The vertical singlet–triplet gap of glyoxylic acid, by partitioning

Glyoxylic acid, C₂H₂O₃, has the SMILES O=CC(=O)O, whose order numbers its heavy atoms. It is held planar, with these (y, z) in Å: O1 (−0.11, 1.95), C2 (0.57, 0.96), C3 (0.01, −0.47), O4 (0.75, −1.44), O5 (−1.32, −0.51), H on C2 (1.68, 0.97), H on O5 (−1.58, −1.45). Ĥ is the Coulomb Hamiltonian of 24 electrons (14 more are frozen) in 14 orbitals: 8a′² 9a′² 10a′² 11a′² 12a′² 13a′² 1a″² 14a′² 2a″² 15a′² 3a″² 16a′² of Hartree–Fock (RHF) in cc-pVDZ, and the lowest 2 of the 8 virtual combinations closest to the STO-3G space. Its rounded integrals define a finite-basis problem, not the continuum one. Energies are in mEh, with totals counted from E(RHF) = −301.506 Eh. The Fock levels are 8a′ −1389 (48% on O4), 9a′ −971, 10a′ −836 (33% on O5), 11a′ −733 (37% on O4), 12a′ −718 (30% on O1), 13a′ −682 (53% on O1), 1a″ −659 (46% on O5), 14a′ −621 (42% on O5), 2a″ −555 (55% on O1), 15a′ −520 (55% on O4), 3a″ −499 (55% on O4), 16a′ −448 (43% on O1), 4a″ 138 (30% on C2) and 5a″ 315 (39% on C3). Percentages are uncertified weights of orbitals on atoms and, below, of vectors in excitations i → a of the RHF determinant (only the largest are listed). The active orbitals are then relaxed to minimize the mean energy of the two states below (CASSCF), and keep their names.

Bound G = E(triplet) − E(singlet) between the lowest states of each spin in these orbitals (labels in Cs), from growing sets of perturbatively selected configurations. Bounds are rounded outwards. Widths are taken from the printed bounds; other table entries, intermediate steps and diagnostics use unrounded values.

As an exception, the bounds on G come from the printed bounds on the two energies. The Ritz bound U is rounded up.

Each set starts from the heaviest configuration in its spin's lowest state, as found by an untimed diagonalization. The kept configurations give a Ritz bound U, with residual r. Replacing Ĥ's block among the others by anything smaller gives a lower bound, as a small Schur complement. Two choices are a flat floor q, and a scaled diagonal U + κ(D − U), with D each configuration's mean energy. The best q and κ are found from that whole block, and proved by Cholesky factorizations. For small r, the scaled bound is usually about U − e₂/κ, where e₂ = Σr²/(D − U) is the second-order correction.

The singlet (1625 ¹A′ states) starts from RHF's occupations. Its largest second-order terms are 8.72 (2a″² → 4a″²), 6.44 (2a″² → 4a″ 5a″) and 5.92 (3a″² → 4a″ 5a″). With a residual norm of 255.60 and q = 228, the flat bound is 118.27 − √(109.73² + 255.60²) ≈ −159.9.
kept | ms | U | ‖r‖ | q | flat bound | e₂ | κ | scaled bound | state that limits κ
1 | 1200 | 8.6 | 256 | 228 | −159.9 | 57.0 | 0.33 | −118.7 | 39% 16a′² → 4a″²
6 | 1500 | −28.8 | 194 | 228 | −140.3 | 31.1 | 0.36 | −105.0 | 37% 16a′² → 4a″²
27 | 1400 | −58.2 | 96.3 | 323 | −83.3 | 5.74 | 0.42 | −72.6 | 27% 15a′ 16a′ → 4a″²
101 | 1400 | −63.5 | 41.7 | 358 | −68.4 | 0.917 | 0.47 | −65.7 | 31% 15a′ 16a′ → 4a″²
290 | 1200 | −64.39 | 14.9 | 517 | −64.85 | 0.0957 | 0.60 | −64.57 | 21% 13a′ 15a′ → 4a″²
732 | 2400 | −64.485 | 4.79 | 666 | −64.525 | 0.00867 | 0.68 | −64.500 | 11% 14a′² 15a′² → 4a″² 5a″²
With 290 kept, the scaled bound is 0.076 under the uncertified −64.494, and the flat one 0.36. Plain U − e₂ is no bound: with 1 kept it gives −48.4, above that −64.494.

The triplet (2070 ³A″ states) starts from 16a′ → 4a″. Left outside is a state that is 67% 15a′ → 4a″, too low for a useful κ. With a residual norm of 290.88 and q = 138, the flat bound is 161.56 − √(23.56² + 290.88²) ≈ −130.3.
kept | ms | U | ‖r‖ | q | flat bound | e₂ | κ | scaled bound | state that limits κ
1 | 1400 | 185.2 | 291 | 138 | −130.3 | – | – | – | 67% 15a′ → 4a″
9 | 3800 | 127.1 | 234 | 252 | −61.5 | 58.0 | 0.28 | −10.5 | 44% 13a′ → 4a″
32 | 3400 | 95.7 | 186 | 480 | 10.5 | 29.3 | 0.48 | 31.4 | 16% 12a′ 3a″ → 4a″²
120 | 2200 | 67.4 | 98.8 | 598 | 46.0 | 6.32 | 0.56 | 54.7 | 9.1% 12a′ 16a′² → 4a″² 5a″
358 | 2800 | 61.1 | 41.1 | 774 | 58.4 | 0.883 | 0.59 | 59.4 | 14% 13a′ 16a′² → 4a″² 5a″
932 | 4800 | 60.179 | 12.2 | 1000 | 60.011 | 0.0646 | 0.68 | 60.078 | 7.6% 11a′ 14a′ 3a″ 16a′ → 4a″² 5a″²
With 358 kept, the scaled bound is 0.71 under the uncertified 60.110, and the flat one 1.7. Plain U − e₂ is no bound: with 9 kept it gives 69.1, above that 60.110. Ignoring the signs outside the kept 358, as Gershgorin's discs do, would cut κ from 0.59 to −1.31.

Factorizations show that no other symmetry of either spin in this space falls below its bound. Row by row, with the better lower bound, G lies in [−138.9, 303.9], [18.3, 232.1], [89.6, 168.3], [118.2, 133.1], [123.79, 125.67] and [124.563, 124.679]. The last is [3.3895, 3.3927] eV, with a width of 0.093% of the uncertified |G| = 124.6 mEh. In this space the singlet is lower, as row 2 is the first to show.

Varying C2–C3 (moving its two sides rigidly), with new orbitals and about 45% kept:
C2–C3 | singlet | energy | triplet | energy | G
1.30 Å | ¹A′, 91% RHF's occupations | [−28.525, −28.510] | ³A″, 70% 16a′ → 4a″ | [78.384, 78.461] | [106.894, 106.986]
1.54 Å | ¹A′, 91% RHF's occupations | [−64.500, −64.485] | ³A″, 67% 16a′ → 4a″ | [60.078, 60.179] | [124.563, 124.679]
1.80 Å | ¹A′, 92% RHF's occupations | [−33.905, −33.893] | ³A″, 67% 16a′ → 4a″ | [100.017, 100.107] | [133.910, 134.012]

So G rises at each step from 1.30 Å to 1.80 Å.